Error bounds on the π population of C9 in guanine

Guanine, C₅H₅N₅O, has the SMILES Nc1nc2[nH]cnc2c(=O)[nH]1, whose order numbers its heavy atoms. It is held planar, with these (y, z) in Å: N1 (0.54, 2.85), C2 (0.20, 1.53), N3 (1.15, 0.62), C4 (0.65, −0.64), N5 (1.40, −1.80), C6 (0.50, −2.85), N7 (−0.75, −2.46), C8 (−0.68, −1.08), C9 (−1.72, −0.09), O10 (−2.94, −0.20), N11 (−1.14, 1.23), H on N1 (1.52, 3.07), H on N1 (−0.14, 3.59). The other hydrogens lie on the outer bisectors, with N–H = 1.01 Å and C–H = 1.09 Å. Ĥ is the Coulomb Hamiltonian of 8 of its 14 valence π electrons (70 electrons in all are frozen) in 8 orbitals: π₄² π₅² π₆² π₇² of Hartree–Fock (RHF) in 6-31G, and the 4 virtual π combinations closest to the STO-3G space. Its rounded integrals define a finite-basis problem, not the continuum one. Energies are in mEh, with totals counted from E(RHF) = −539.133 Eh. The Fock levels are π₄ −452 (44% on N1), π₅ −432 (44% on N11), π₆ −410 (41% on N5), π₇ −300 (24% on C8), π₈ 185 (28% on C4), π₉ 205 (26% on C9), π₁₀ 280 (31% on C6) and π₁₁ 406 (27% on C8). Percentages are uncertified weights of orbitals on atoms and, below, of vectors in excitations i → a of the RHF determinant (only the largest are listed).

ψ is the lowest of 1764 ¹A′ states (in Cs), and A is the π population of C9, the number of electrons in its atomic orbital. Operators are projected on these states. Atomic orbitals are the valence STO-3G functions, projected on all valence π orbitals, inactive ones included, and Löwdin-orthogonalized. Enclose ⟨A⟩ in ψ from the means E, a and standard deviations σ, Δ of Ĥ, A in trial states φ: the normalized Møller–Plesset wavefunctions through a given order. A sharp floor under the second level may be used. Bounds are rounded outwards. Widths are taken from the printed bounds; other table entries, intermediate steps and diagnostics use unrounded values.

As an exception, ratios quoted in the text come from the printed numbers. Bounds on sin θ are rounded up, and the worst-case cos θ down.

The one-electron matrix of A has the rounded eigenvalues 0 (×7), 0.632, and the frozen electrons add 0.735. Filling the unrounded ones from either end with 4 pairs gives A₋ = 0.73 ≤ A ≤ A₊ = 2. Shell by shell, RHF gives 0.73534 (frozen electrons) + 2×0.00155 (π₄) + 2×0.02202 (π₅) + 2×0.00196 (π₆) + 2×0.01050 (π₇) ≈ 0.8074. The determinant's Δ² = 2×0.0763² (π₅ → π₉) + 2×0.0669² (π₅ → π₁₁) + 2×0.0527² (π₇ → π₉) + 2×0.0496² (π₅ → π₈) + 2×0.0462² (π₇ → π₁₁) + 2×0.0343² (π₇ → π₈) + … ≈ 0.207², and its σ² = 214² is 5.7% π₆² → π₁₀², 5.2% π₄ π₇ → π₉ π₁₀ and 4.7% π₇² → π₁₀². The second ¹A′ level (76% π₇ → π₈), rounded down, is β = 214. A verified Cholesky factorization of Ĥ − β plus a rank-one term proves that only ψ lies below it (this step needs the whole matrix, and is not timed below).

Write ψ = φ cos θ + χ sin θ, with χ ⊥ φ. Any admixture of levels above β adds to the spread of φ's energy, so (Temple, Eckart) tan θ ≤ σ/(β − E), which for order 1 is 74.48/(214 + 44.5): at worst, sin θ = 0.277 and cos θ = 0.9608. If B ⪰ 0 has mean b in φ, Cauchy–Schwarz gives ⟨B⟩ ≥ ⟨ψ|B|φ⟩²/b ≥ (b cos θ − Δ sin θ)²/b for a positive bracket (Weinhold). Here a = 0.813 and Δ = 0.2166. For B = A − 0.73 the bracket is 0.083×0.9608 − 0.2166×0.277 = 0.020, which adds next to nothing to A₋. For B = 2 − A the bracket is 1.187×0.9608 − 0.2166×0.277 = 1.080, so ⟨A⟩ ≤ 2 − 1.080²/1.187 ≈ 1.02.

The same steps for each trial state, with the milliseconds taken to find it, give:
φ | dimension | ms | E | σ | a | Δ | sin θ ≤ | lower | upper
RHF | 1 | <0.1 | 0.0 | 214 | 0.807 | 0.207 | 0.707 | A₋ | 1.60
order 1 | 153 | 2 | −44.5 | 74.5 | 0.813 | 0.217 | 0.277 | A₋ | 1.02
order 2 | 1195 | 4 | −49.8 | 33.2 | 0.816 | 0.224 | 0.126 | 0.76 | 0.89
order 3 | 1747 | 5 | −50.7 | 16.1 | 0.817 | 0.227 | 0.0608 | 0.791 | 0.849
order 4 | 1764 | 7 | −51.0 | 8.07 | 0.817 | 0.228 | 0.0305 | 0.803 | 0.833
order 6 | 1764 | 9 | −51.0 | 2.11 | 0.8175 | 0.229 | 0.00796 | 0.8139 | 0.8213
order 8 | 1764 | 12 | −51.0 | 0.554 | 0.8175 | 0.229 | 0.00210 | 0.8165 | 0.8186

The RHF value, 0.807404, is first excluded by order 6, and order 8 proves that correlation in this space raises ⟨A⟩ by 0.0090 to 0.0112. The width at order 8 is 21% of 0.0102, the distance from RHF's 0.8074 to the uncertified true 0.8176.

Diagonalization (uncertified) gives E₀ = −51.04 and ⟨A⟩ = 0.81756, and locates the slack. For some of the trial states, the table compares the bound on sin θ that an exact E₀ would allow with the true value, and then shows what the error χ is made of and how much it changes ⟨A⟩:
φ | E − E₀ | Eckart's √((E − E₀)/(β − E₀)) | true sin θ | χ | cosine of χ and (A − a)φ | linear term, sin 2θ ⟨χ, Aφ⟩ | ⟨A⟩ − a
order 1 | 6.6 | 0.16 | 0.094 | 73% doubles | 0.078 | 0.0032 | 0.0050
order 2 | 1.3 | 0.070 | 0.043 | 57% doubles | 0.072 | 0.0014 | 0.0018
order 3 | 0.30 | 0.034 | 0.021 | 48% doubles | 0.058 | 0.00055 | 0.00065
order 4 | 0.074 | 0.017 | 0.010 | 43% doubles | 0.047 | 0.00022 | 0.00025
order 6 | 0.0049 | 0.0044 | 0.0027 | 40% doubles | 0.038 | 4.7×10⁻⁵ | 4.8×10⁻⁵

At order 2, the bound on sin θ is 2.9 times the truth: it allows for an error only 265 above E₀, while the root-mean-square excitation is 775. For order 2, (A − a)φ is 78% singles and χ mainly doubles, and taking the two as parallel overstates the linear term 14-fold.

With order 8's sin θ ≤ 0.00210, the same quantity at some other places is bounded too:
place | range | RHF | a | Δ | lower | upper
N1 | [0.62, 2] | 1.8147 | 1.8117 | 0.317 | 1.8103 | 1.8130
C2 | [0.71, 2] | 0.8226 | 0.8400 | 0.260 | 0.8389 | 0.8412
N3 | [0.39, 2] | 1.401 | 1.3865 | 0.500 | 1.3844 | 1.3887
C4 | [0.42, 2] | 0.9483 | 0.9635 | 0.493 | 0.9614 | 0.9656
N5 | [0.79, 2] | 1.6296 | 1.6308 | 0.372 | 1.6292 | 1.6324
C6 | [0.36, 2] | 1.0166 | 1.0237 | 0.508 | 1.0215 | 1.0258
N7 | [0.23, 2] | 1.1696 | 1.1656 | 0.544 | 1.1633 | 1.1679

This proves the order C9 < C2 < C4 < C6 < N7 < N3 < N5 < N1.